Fermions at fillings 1/3, 3/7 and 2/3 of the lowest Landau level, with V₁ = 1, V₃ = 0.5 and V₅ = 0.1

Spin-polarized fermions on the infinite plane are confined to the lowest Landau level, with ν particles per flux quantum. A pair with relative angular momentum m costs Vₘ, with V₁ = 1, V₃ = 0.5 and V₅ = 0.1, and all others zero. We bound e, the least energy per particle, in this projected model.

Bounds are rounded outwards: lower ones down, and upper ones (the trial states' energies) up. Gaps and percentages come from the printed numbers.

The guiding centres Rⱼ have a structure factor s = ⟨|Σⱼ exp(ik·Rⱼ)|²⟩/N ≥ 0, averaged over angles and without the mean density's peak. Write x = k² and [f] = ∫s f exp(−x/2) dx. A particle has on average aₘ = 2ν − 2(−1)ᵐ + [Lₘ] ≥ 0 partners of relative angular momentum m, with Laguerre's Lₘ(x). The statistics make aₘ = 0 for even m. Pairs of holes can't be negative in number either, so aₘ ≥ 8 − 4/ν for odd m. With U = L₁ + 0.5L₃ + 0.1L₅ = 8/5 − 3x + (5/4)x² − (1/4)x³ + (1/48)x⁴ − (1/1200)x⁵, e = ½ΣVₘaₘ = 1.6ν + 1.6 + [U]/2. Since s ≥ 0, any W ≤ U has [W] ≤ [U]. A certificate is a W whose moment the constraints bound from below. Interval arithmetic proves each inequality for all x > 0.

Those are the pair constraints. For three-fermion operators O, ⟨O†O + OO†⟩ ≥ 0 gives matrix conditions on the same unknowns. T2 is for a pair with odd m and a hole with angular momentum j about it, up to some m + j. Its diagonal is aₘ/4 + [ψ] ≥ 1, where ψ = 2(i!/(i + l)!) xˡ Lᵢ⁽ˡ⁾(x)² exp(−x/2), i = min(m, j) and l = |m − j|. T1 is for three particles, up to some total angular momentum, and starts with 3a₁ + a₃ ≥ 16 − 16/(3ν).

ν = 1/3. Use T2 for m = 1 and j = 2, with ψ = x(2 − x)² exp(−x/2). The optimum with pair constraints alone violates it, with a₁/4 + [ψ] = 0.822.
W = −1.7006L₀ + 0.083775L₁ − 0.8097L₂ + 0.0059L₃ − 0.2503L₄ − 0.0411L₆ + 0.3351ψ = −2.712025 + 2.765725x − 2.9103x²/2 + 1.8173x³/6 − 0.8668x⁴/24 + 0.2466x⁵/120 − 0.0411x⁶/720 + 0.3351ψ ≤ U

x | 0.5 | 1 | 2 | 4 | 7.2 | 10 | 14.9
U | 0.383 | −0.380 | −1.093 | −1.920 | −8.649 | −28.40 | −178
W | −1.364 | −0.929 | −1.094 | −2.197 | −8.650 | −28.99 | −178

So [W] = −5.44765 + 5.42405ν + 0.0059a₃ + 0.3351(a₁/4 + [ψ] − 1), and e ≥ 32/15 − 109189/60000 = 18811/60000.

ν = 3/7. Use T2 for m = 1 and j = 2, with ψ = x(2 − x)² exp(−x/2). The optimum with pair constraints alone violates it, with a₁/4 + [ψ] = 0.711.
W = −1.581L₀ + 0.155L₁ − 0.762L₂ + 0.026L₃ − 0.246L₄ − 0.041L₆ + 0.308ψ = −2.449 + 2.521x − 2.775x²/2 + 1.778x³/6 − 0.861x⁴/24 + 0.246x⁵/120 − 0.041x⁶/720 + 0.308ψ ≤ U

x | 0.5 | 1 | 1.9 | 4 | 7.3 | 10 | 14.9
U | 0.383 | −0.380 | −1.051 | −1.920 | −9.054 | −28.40 | −178
W | −1.231 | −0.866 | −1.053 | −2.251 | −9.064 | −29.02 | −178

So [W] = −24589/7875 + 0.308(a₁/4 + [ψ] − 1) + 0.026(3a₁ + a₃ − 32/9), and e ≥ 16/7 − 24589/15750 = 11411/15750.

ν = 2/3. Use T2 for m = 1 and j = 2, with ψ = x(2 − x)² exp(−x/2). The optimum with pair constraints alone violates it, with a₁/4 + [ψ] = 0.911.
W = −1.84L₀ + 0.2325L₁ − 0.96L₂ − 0.19L₄ + 0.1L₅ + 0.85ψ = −2.6575 + 1.9475x − 1.1x²/2 − 0.24x³/6 + 0.31x⁴/24 − 0.1x⁵/120 + 0.85ψ ≤ U

x | 0.5 | 1 | 2.1 | 3.7 | 7 | 9.7 | 15
U | 0.383 | −0.380 | −1.132 | −1.724 | −7.885 | −25.18 | −184
W | −1.081 | −0.772 | −1.140 | −1.735 | −8.196 | −25.41 | −210

So [W] = −1207/600 + 0.02(a₁ − 2) + 0.1(a₅ − 2) + 0.85(a₁/4 + [ψ] − 1), and e ≥ 8/3 − 1207/1200 = 1993/1200.

Upper bounds come from Hartree–Fock states. Uniform occupation gives 2νΣVₘ, and each density wave adds its direct energy less its exchange. Laughlin's 1/p state has aₘ = 0 for m < p, so its energy is at most the largest that the constraints then allow. Two crystals that converged poorly are left out.

State | ν = 1/3 | ν = 3/7 | ν = 2/3
uniform occupation | 1.067 | 1.372 | 2.134
stripes | 0.640 (period 4.7) | 0.988 (period 4.8) | 1.920 (period 4.7)
triangular Wigner crystal | 0.595 | 1.028 | 1.898 (of holes)
triangular crystal of 2-particle bubbles | 0.668 | 0.972 | 1.934 (of holes)
Laughlin fluid | 0.874 (1/3) | – | –
triangular crystal of 3-particle bubbles | – | 1.107 | –
domains of Laughlin's 1/3 and 2/3 | – | 1.391 | 2.037

Optimized lower bounds follow, first from the pair constraints up to a given m, and last with one group of them left out.

Constraints | ν = 1/3 | ν = 3/7 | ν = 2/3 | Time
m ≤ 5 | 0 | 0.389 | 1.599 | 0.03 s
m ≤ 7 | 0.295 | 0.689 | 1.747 | 0.03 s
m ≤ 11 | 0.308 | 0.692 | 1.754 | 0.04 s
m ≤ 15 | 0.313 | 0.692 | 1.756 | 0.06 s
m ≤ 19 | 0.313 | 0.692 | 1.756 | 0.07 s
pairs and T1 to 15 | 0.313 | 0.749 | 1.756 | 0.2 s
pairs and T2 to 4 | 0.326 | 0.735 | 1.763 | 0.09 s
pairs and T2 to 10 | 0.400 | 0.799 | 1.800 | 0.4 s
pairs and T1 to 15 and T2 to 16 | 0.438 | 0.832 | 1.819 | 1.0 s
m ≤ 19 without aₘ ≥ 0 | 0.265 | 0.684 | 1.756 | –
m ≤ 19 without hole pairs | – | – | 1.732 | –

With gaps relative to the best trial energy:
At ν = 1/3, 0.438 ≤ e ≤ 0.595 (26%); T1 and T2 close 44% of the gap that pairs leave.
At ν = 3/7, 0.832 ≤ e ≤ 0.972 (14%); T1 and T2 close 50% of the gap that pairs leave.
At ν = 2/3, 1.819 ≤ e ≤ 1.898 (4.2%); T1 and T2 close 44% of the gap that pairs leave.

The first amplitudes at the relaxations' optima are uncertified, and 0 means under 0.0005.

m | 1 | 3 | 5 | 7
ν = 1/3: aₘ with pair constraints | 0.20 | 0 | 4.30 | 2.34
with T1 and T2 | 0.54 | 0.15 | 2.69 | 2.07
in the best trial state | 0.28 | 1.40 | 2.08 | 1.52
ν = 3/7: aₘ with pair constraints | 0.91 | 0 | 4.78 | 2.59
with T1 and T2 | 1.03 | 0.69 | 2.87 | 2.35
in the best trial state | 1.21 | 1.09 | 1.88 | 2.22
ν = 2/3: aₘ with pair constraints | 2.10 | 2.00 | 4.15 | 3.17
with T1 and T2 | 2.27 | 2.07 | 3.34 | 3.04
in the best trial state | 2.14 | 2.70 | 3.04 | 2.76